The quadrupole polarizability of a Coulomb tail with a modified core, in two dimensions

One particle moves in the 2D continuum with H = −½∇² + V and V = −3/(8r) − (9/8)/(r + 4). The positive function ψ = (1 + r/4) exp(−r) solves Hψ = Eψ with E = −1/2, and so is the ground state. For W = r² cos 2φ, bound α = 2⟨Wψ|(H − E)⁻¹|Wψ⟩/⟨ψ|ψ⟩ from both sides, using only averages in ψ. Bounds are rounded outwards. Widths are taken from the printed bounds; other table entries, intermediate steps and diagnostics use unrounded values.

As an exception, percentages come from the printed numbers.

The density ψ² has ⟨r²⟩ = 37/17, ⟨r³⟩ = 87/17, ⟨r⁴⟩ = 505/34, ⟨r⁵⟩ = 870/17 and ⟨r⁶⟩ = 3465/17. With u = rψ′/ψ, ⟨u²r²⟩ = 375/34, ⟨u²r³⟩ = 660/17 and ⟨u²r⁴⟩ = 315/2, and by parts ⟨2urᵏ⟩ = −(k + 2)⟨rᵏ⟩. The angular factor Y = cos 2φ has mean square 1/2, and −r²∇²Y = 4Y.

For a trial response Fψ, the energy above E is ½⟨|∇F|²⟩, so Hylleraas's principle reads α ≥ ⟨4FW − |∇F|²⟩. With F = f(r)Y this is (1/2)⟨4fr² − f′² − 4f²/r²⟩. The best multiple of r² gives Kirkwood's α ≥ (1/2)×(505/17)²/(296/17) = 255025/10064 ≈ 25.34. Adding r³ gives the matrix [296/17, 870/17; 870/17, 6565/34] and source v = (505/17, 1740/17), so f = 57545r²/85888 + 7569r³/21472 and α ≥ (1/2)×55.9829 ≈ 27.991.

From above, take any flow J that carries the induced charge, −∇·(ψ²J) = 2ψ²W. Then ⟨4FW − |∇F|²⟩ = ⟨|J|² − |J − ∇F|²⟩, so α ≤ ⟨|J|²⟩ (Thomson's principle), with no need for a gap. For J = aY r̂ + br∇Y, any a(r) fixes 4b = 2r³ + ra′ + (1 + 2u)a, and α ≤ (1/2)⟨a² + 4b²⟩. A purely angular flow gives α ≤ (1/2)⟨r⁶⟩ = 3465/34 ≈ 102.0. For a = cr, the bound is (1/8)[13860/17 − 2×(2020/17)c + Bc²], with B = 4×(375/34) − 8×(37/17) = 454/17. At c = 1010/227 it is α ≤ 16265/454 ≈ 35.83. Two terms have B = [454/17, 1335/17; 1335/17, 9805/34] and the source 4v, so a = 61145r/44351 + 46314r²/44351 and α ≤ 21105815/753967 ≈ 27.994.

With n terms on each side (powers 2, 3, 4, 5, … in f, and one lower in a):
n | ms | α ≥ | α ≤ | width/α
1 | 1 | 25.3 | 35.9 | 38%
2 | 3 | 27.9914 | 27.9931 | 0.0061%
3 | 5 | 27.99186 | 27.99202 | 0.00057%
4 | 9 | 27.991894 | 27.991912 | 6.4×10⁻⁵%
6 | 21 | 27.99189742 | 27.99189782 | 1.4×10⁻⁶%

Before rounding, the width is exactly ⟨|J − ∇F|²⟩. The flow accounts for 75% of it at n = 1 and 71% at n = 2. Kirkwood's value, 255025/10064, is 9.5% too low. Read backwards with the last row, Unsöld's α ≤ 2⟨W²⟩/Δ limits the gap Δ from E to this channel's spectrum to at most 0.5307, which says less than the continuum's threshold, 1/2 above E.